³¹P in the d5/2–s1/2–d3/2 shell model with a surface delta force

³¹P is modelled as seven protons and eight neutrons outside an inert ¹⁶O core, in the finite basis of the orbits 0d5/2, 1s1/2 and 0d3/2 at ε = 0, 0.9 and 5.1 MeV. They interact only through the surface delta force −4πA δ(Ω₁₂), with all radial integrals set to 1 and A = 1.2 MeV for pairs of isospin 0 and 1 MeV for isospin 1. Bound the ground-state energy E, the lowest of 44,133 levels.

After allowing for any numerical error, bounds are rounded outwards (lower ones down, upper ones up). Gaps come from the printed numbers, and each set of other percentages is rounded to sum to 100%, counting any unlisted rest.

Diagonal elements of the interaction V, in MeV:
d5/2–d5/2, J = 0…5: −3.00, −1.95, −0.69, −1.10, −0.29, −1.71
d5/2–s1/2, J = 2, 3: −0.96, −2.40 (T = 0) and −1.20, 0 (T = 1)
d5/2–d3/2, J = 1…4: −4.32, −1.71, −0.89, −1.71 (T = 0) and 0, −0.34, 0, −1.14 (T = 1)
s1/2–s1/2, J = 0, 1: −1.00, −1.20
s1/2–d3/2, J = 1, 2: −2.40, −1.44 (T = 0) and 0, −0.80 (T = 1)
d3/2–d3/2, J = 0…3: −2.00, −1.44, −0.40, −1.44
Between J = 0 pairs in d5/2, s1/2, d3/2, V ≈ [−3.00, −1.73, −2.45; −1.73, −1.00, −1.41; −2.45, −1.41, −2.00].

Average over all determinants of protons (d5/2)⁶ (s1/2)¹, neutrons (d5/2)⁶ (s1/2)². Pair counts times means of the unrounded V, isospin 0 then 1, are 21·(−1.542857) + 45·(−0.600000) for d5/2–d5/2, 9·(−1.800000) + 27·(−0.500000) for d5/2–s1/2 and 1.5·(−1.200000) + 1.5·(−1.000000) for s1/2–s1/2. With Σε = 2.7, this centroid gives E ≤ −89.69.

H is the sum over 105 pairs of V + (ε₁ + ε₂)/14, whose lowest eigenvalues, with their (J, T), are at least −6.942 (1, 0), −5.754 (0, 1), −4.020 (3, 0) and −3.803 (2, 0). So E ≥ 105·(−6.942) ≥ −728.91. By Sasaki's bound one pair state holds at most (15 − 1)/2 = 7 pairs, so filling the multiplets gives E ≥ 21·(−6.942) + 21·(−5.754) + 49·(−4.020) + 14·(−3.803) ≥ −516.84.

Minimizing ⟨H⟩ over two-body density matrices that obey necessary conditions gives a lower bound. Coupled to good angular momentum, the matrix has 63 entries, with ⟨T²⟩ ≥ 3/4. D, Q and G require ⟨O†O⟩ ≥ 0 for O = aa, a†a† and a†a, and T1 and T2 require ⟨O†O + OO†⟩ ≥ 0 for a†a†a† and a†a†a, in blocks labelled by the rank and isospin of O. Where a row's optimum clearly violates a block not yet imposed, one is named.
conditions | blocks, largest size | E ≥ | gap | violated eigenvalue | time
D | 10, 5 | −641.52 | 5984% | G(2, 0): −8.3 | 20 ms
DQ | 20, 5 | −263.68 | 1818% | G(1, 0): −2.8 | 40 ms
DG | 22, 8 | −113.00 | 157% | Q(2, 1): −0.21 | 70 ms
DQG | 32, 8 | −110.27 | 127% | T2(3/2, 1/2): −0.17 | 90 ms
+T1 | 45, 22 | −110.16 | 126% | T2(3/2, 1/2): −0.13 | 0.2 s
+T2 | 60, 66 | −104.79 | 66% | – | 1 s
From above, Hartree–Fock (0.2 s) gives −92.86 and diagonalization (44,133 states, 6 s) gives −98.76. So −104.79 ≤ E ≤ −98.76 MeV, with the lower bound from the +T2 row, whose own certificate isn't printed. Gaps to that upper bound are shares of 9.07 MeV, the trial state's gain below the centroid.

In the trial state, the DQG certificate's squares make up its gap of 11.51 MeV (G 89%, Q 11%). Of its 12 G blocks, these matter most. Listed, from unrounded values, are the lowest eigenvalue at the DQ optimum, the MeV lost if the block is dropped, its squares' value in the trial state, and the main transitions in its leading square.
block | eigenvalue | loss | value | transitions
(1, 0) | −2.80 | 12 | 0.89 | 71% d5/2→d5/2, 27% d3/2→d3/2
(2, 1) | −0.65 | 7.8 | 1.63 | 28% s1/2→d5/2, 27% d3/2→s1/2, 24% d3/2→d5/2
(1, 1) | −0.72 | 6.9 | 2.91 | 42% d3/2→d5/2, 24% d5/2→d5/2, 17% d5/2→d3/2
(3, 0) | −2.72 | 3.1 | 1.82 | 44% d3/2→d5/2, 17% d3/2→d3/2, 16% d5/2→d3/2
(2, 0) | −2.55 | 1.8 | 0.97 | 34% d3/2→d5/2, 24% d3/2→s1/2, 16% s1/2→d3/2
(3, 1) | −0.79 | 1.1 | 1.92 | 31% s1/2→d5/2, 27% d5/2→s1/2, 25% d5/2→d5/2
(0, 1) | 0.01 | 0.097 | 0.15 | 52% d5/2→d5/2, 48% d3/2→d3/2

The orbits' occupations (uncertified), and the number of pairs in the fullest J = 0 isotriplet, with I the total spin:
optimum | d5/2 | s1/2 | d3/2 | pairs | ⟨I²⟩
DQ | 8.04 | 2.64 | 4.32 | 24.68 | −322.2
DQG | 8.35 | 2.66 | 3.99 | 2.60 | 0.01
+T1 | 8.40 | 2.74 | 3.87 | 2.70 | 0.0
+T2 | 9.29 | 2.92 | 2.79 | 2.78 | 2.3
Hartree–Fock | 9.39 | 2.73 | 2.88 | 2.10 | 22.4
diagonalization | 9.67 | 2.65 | 2.67 | 2.69 | 0.8

With ⟨H⟩ ≤ −98.76 added, the last rung proves that the lowest state has, on average, 7.17 to 11.49 nucleons in d5/2, 0.93 to 3.95 in s1/2 and 0.49 to 5.11 in d3/2. So d5/2 holds at least 0.51 fewer than the 12 of simple filling.